Boundary terms in a cluster bound for the t–J model on a chain with four-rings and five sites per cell at n = 7/10

Spin-½ electrons move on an infinite one-dimensional lattice with sites A, B, C, D and E in each cell, and the operators c are projected so that no site is doubly occupied. Each cell's bonds, with the far end's cell offset in brackets, are of two types:
  α: A–B, A–E, B–D, D–E
  β: B–C, C–E, B–C(1), E–C(1)
Coordination numbers are 2 for A and D, and 4 for B, C and E.

  H = Σ_bonds [−t T_ij + J(S_i·S_j − (1/4) n_i n_j)],

with T_ij = Σ_σ (c†_iσ c_jσ + h.c.), n_i = n_i↑ + n_i↓ and S_i the spin at i. Here t = 1 and J = 1.5. There are n = 7/10 electrons per site, or 7/2 per cell, and e is the ground-state energy per site.

Take the cluster A0 B0 C0 D0 E0 B1 C1, with sites numbered 1 to 7 in that order. Sites are named by position, so B1 is site B of cell 1. Which equalities between the means of equivalent operators raise its lower bound on e most, once the weights of H's own terms are optimized?

Bounds are rounded outwards (lower ones down, upper ones up). Gaps and percentages come from the printed numbers.

Averaging a ground state over the lattice's symmetries keeps its energy and gives equivalent terms equal means. The equivalent sites are A ~ D and B ~ E. So if a cluster operator h has the same total coefficient, for each type of term, as one cell of H − μ Σ n_i, then 5e − 3.5μ = ⟨h⟩, which is at least the lowest level λ of h over all sectors of particle number and Sᶻ. Each bound has its own best μ, and a cluster's means refer to a mixture of the lowest states of h with the right density. The cluster has the bonds α 12 15 24 45, β 23 27 35 57 67. Equal weights give
  h = −(T_12 + T_15 + T_24 + T_45) − 0.8(T_23 + T_27 + T_35 + T_57 + T_67) + 1.5(S_1·S_2 + S_1·S_5 + S_2·S_4 + S_4·S_5) − 0.375(n_1 n_2 + n_1 n_5 + n_2 n_4 + n_4 n_5) + 1.2(S_2·S_3 + S_2·S_7 + S_3·S_5 + S_5·S_7 + S_6·S_7) − 0.3(n_2 n_3 + n_2 n_7 + n_3 n_5 + n_5 n_7 + n_6 n_7) − μ[(n_1 + n_4) + (2/3)(n_2 + n_5 + n_6) + 0.5(n_3 + n_7)],
and e ≥ −1.32460 at μ ≈ −0.77. The largest sector has 210 states. Some of the means that should agree are (uncertified)
  T_23 0.163, T_27 0.123, T_35 0.163, T_57 0.123, T_67 0.251;
  S_2·S_3 −0.332, S_2·S_7 −0.168, S_3·S_5 −0.332, S_5·S_7 −0.168, S_6·S_7 −0.468;
  n_2 n_3 0.676, n_2 n_7 0.717, n_3 n_5 0.676, n_5 n_7 0.717, n_6 n_7 0.737;
  n_2 0.786, n_5 0.786, n_6 0.854;
  n_3 0.807, n_7 0.876.
The optimized weights, at μ = −0.71, round to
  h = −4(T_12 + T_15 + T_24 + T_45)/4 − 1.34(T_23 + T_35)/2 − 2.28(T_27 + T_57)/2 − 0.38 T_67 + 6(S_1·S_2 + S_1·S_5 + S_2·S_4 + S_4·S_5)/4 + 2.91(S_2·S_3 + S_3·S_5)/2 + 3.09(S_2·S_7 + S_5·S_7)/2 − 1.5(n_1 n_2 + n_1 n_5 + n_2 n_4 + n_4 n_5)/4 + 0.83(n_2 n_3 + n_3 n_5)/2 − 1.93(n_2 n_7 + n_5 n_7)/2 − 0.4 n_6 n_7 + 1.42(n_1 + n_4)/2 + 1.16(n_2 + n_5)/2 + 0.26 n_6 − 0.49 n_3 + 1.2 n_7.
With 0, 1, 2, … electrons the lowest levels are about 0.00, −2.15, −3.961, −3.955, −3.86, −3.954, −3.952, −3.951. The proved minimum gives e ≥ [−3.96092 − 0.71 × 3.5]/5 ≥ −1.28919. A separate certificate, not shown, has less rounded coefficients, and its own minimum over all particle numbers gives −1.28772.

Upper bounds come from trial states. Uncorrelated sites, filled at random, have energy −0.294. A Fermi sea with one fixed spin direction on each site in a quadrupled cell (a net spin of 0.05 per site, densities that differ by up to 0.84 on equivalent sites) gives e ≤ −0.95790. Matrix-product states of bond dimension 16, 40 and 100 give e ≤ −1.20409, −1.20956 and −1.21072. Large domains of trial states with densities 2/5 and 1 give e ≤ −1.25089. A gap is the distance from a lower bound to −1.25089, relative to the energy −0.294 + 1.25089 = 0.95689 gained over the uncorrelated sites.

If operators F and G are equivalent in the lattice, a multiple of F − G may be added to h, and the best one forces ⟨F⟩ = ⟨G⟩. Below, operators are averaged over the permutations generated by (1 4). We write S_ij = ½ c†_i σ c_j + h.c. (σ being the Pauli matrices). For the five types of operator whose means disagree most, among simple ones on up to three orbitals, imposing just the most violated relation gives
  n_5 T_67 − n_6 T_57, with mean 0.010: e ≥ −1.28749;
  n_2 T_67 − n_6 T_27, with mean 0.010: e ≥ −1.28749;
  n_7 T_25 − n_3 T_25, with mean 0.008: e ≥ −1.28755;
  S_3·S_25 − S_7·S_25, with mean 0.007: e ≥ −1.28762;
  n_5 T_27 − n_5 T_23, with mean 0.006: e ≥ −1.28755.
Each step below makes such trials and keeps the best, reoptimizing all coefficients. An arrow is a translation, and ~ another symmetry.
step | F | G | their sites | ⟨F⟩, ⟨G⟩ before | both after | lower bound | its rise as a share of the starting gap
1 | n_5 T_67 | n_6 T_57 | E0 B1 C1 ~ B1 E0 C1 | 0.101, 0.091 | 0.097 | −1.28749 | 0.6%
2 | n_7 T_25 | n_3 T_25 | C1 B0 E0 ~ C0 B0 E0 | −0.053, −0.061 | −0.055 | −1.28722 | 0.7%
3 | n_1 T_57 | n_1 T_35 | A0 E0 C1 ~ A0 C0 E0 | 0.051, 0.043 | 0.047 | −1.28708 | 0.4%
4 | n_6 S_5·S_7 | n_5 S_6·S_7 | B1 E0 C1 ~ E0 B1 C1 | −0.251, −0.257 | −0.260 | −1.28697 | 0.3%
5 | S_5·S_67 | S_6·S_57 | E0 B1 C1 ~ B1 E0 C1 | −0.016, −0.024 | −0.020 | −1.28672 | 0.7%
6 | n_5 S_2·S_3 | n_5 S_2·S_7 | E0 B0 C0 ~ E0 B0 C1 | −0.237, −0.243 | −0.236 | −1.28655 | 0.5%
7 | n_2 T_67 | n_6 T_27 | B0 B1 C1 ~ B1 B0 C1 | 0.096, 0.091 | 0.097 | −1.28648 | 0.2%
8 | n_6 S_2·S_7 | n_2 S_6·S_7 | B1 B0 C1 ~ B0 B1 C1 | −0.244, −0.249 | −0.250 | −1.28641 | 0.2%
9 | S_2·S_67 | S_6·S_27 | B0 B1 C1 ~ B1 B0 C1 | −0.016, −0.021 | −0.018 | −1.28628 | 0.4%
10 | S_3·S_25 | S_7·S_25 | C0 B0 E0 ~ C1 B0 E0 | 0.022, 0.018 | 0.019 | −1.28619 | 0.2%
11 | n_1 T_27 | n_1 T_23 | A0 B0 C1 ~ A0 B0 C0 | 0.046, 0.043 | 0.045 | −1.28612 | 0.2%

At step 3 the largest mismatch, 0.013 between T_13 and T_17, would have gained 0.00005, against 0.00014 for the one kept.

Optimizing the weights of H's terms imposes 18 relations and gives −1.28772. Whole families add to that:
family | more relations | lower bound | share of that gap closed
+ n_k T_ij | 25 | −1.28683 | 2.4%
+ n_k S_i·S_j | 25 | −1.28697 | 2.0%
+ S_k·S_ij | 25 | −1.28733 | 1.1%
+ n_k n_i n_j | 7 | −1.28748 | 0.7%
+ the families on up to two orbitals together | 3 | −1.28765 | 0.2%
+ the families on up to three orbitals together | 85 | −1.28548 | 6.1%
The single families' largest mismatches at the optimized weights are n_2 T_67 0.101 against n_6 T_27 0.091; n_3 S_2·S_5 0.151 against n_7 S_2·S_5 0.147; S_3·S_25 0.038 against S_7·S_25 0.031; n_1 n_2 n_3 0.400 against n_1 n_2 n_7 0.397.
The families n_i n_j, T_ij and S_i·S_j, with three relations in all, gain next to nothing alone and have no row. The last row took 16 s from a warm start, and the eleven chosen relations reach 71% of its gain over their starting point.

The gap 0.03459 of the best bound splits among the terms of H by the difference of their uncertified means:
term | coefficient per site | mean in the bound | in the best trial state | part of the gap
T_ij on α bonds | −0.8 | 0.3456 | 0.2883 | 0.0458
S_i·S_j on α bonds | 1.2 | −0.1724 | −0.2364 | −0.0768
n_i n_j on α bonds | −0.3 | 0.4443 | 0.5462 | −0.0306
T_ij on β bonds | −0.8 | 0.1665 | 0.2284 | −0.0495
S_i·S_j on β bonds | 1.2 | −0.2749 | −0.1795 | 0.1145
n_i n_j on β bonds | −0.3 | 0.6861 | 0.5824 | 0.0311
These approximate parts add up to 0.0345.

Result: −1.28548 ≤ e ≤ −1.25089, a gap of 3.6%. The lower bound comes from adding the families on up to three orbitals together, by a separate certificate that is not shown. The best single-domain mean-field energy found, −0.95790, is too high by 0.29299 to 0.32758.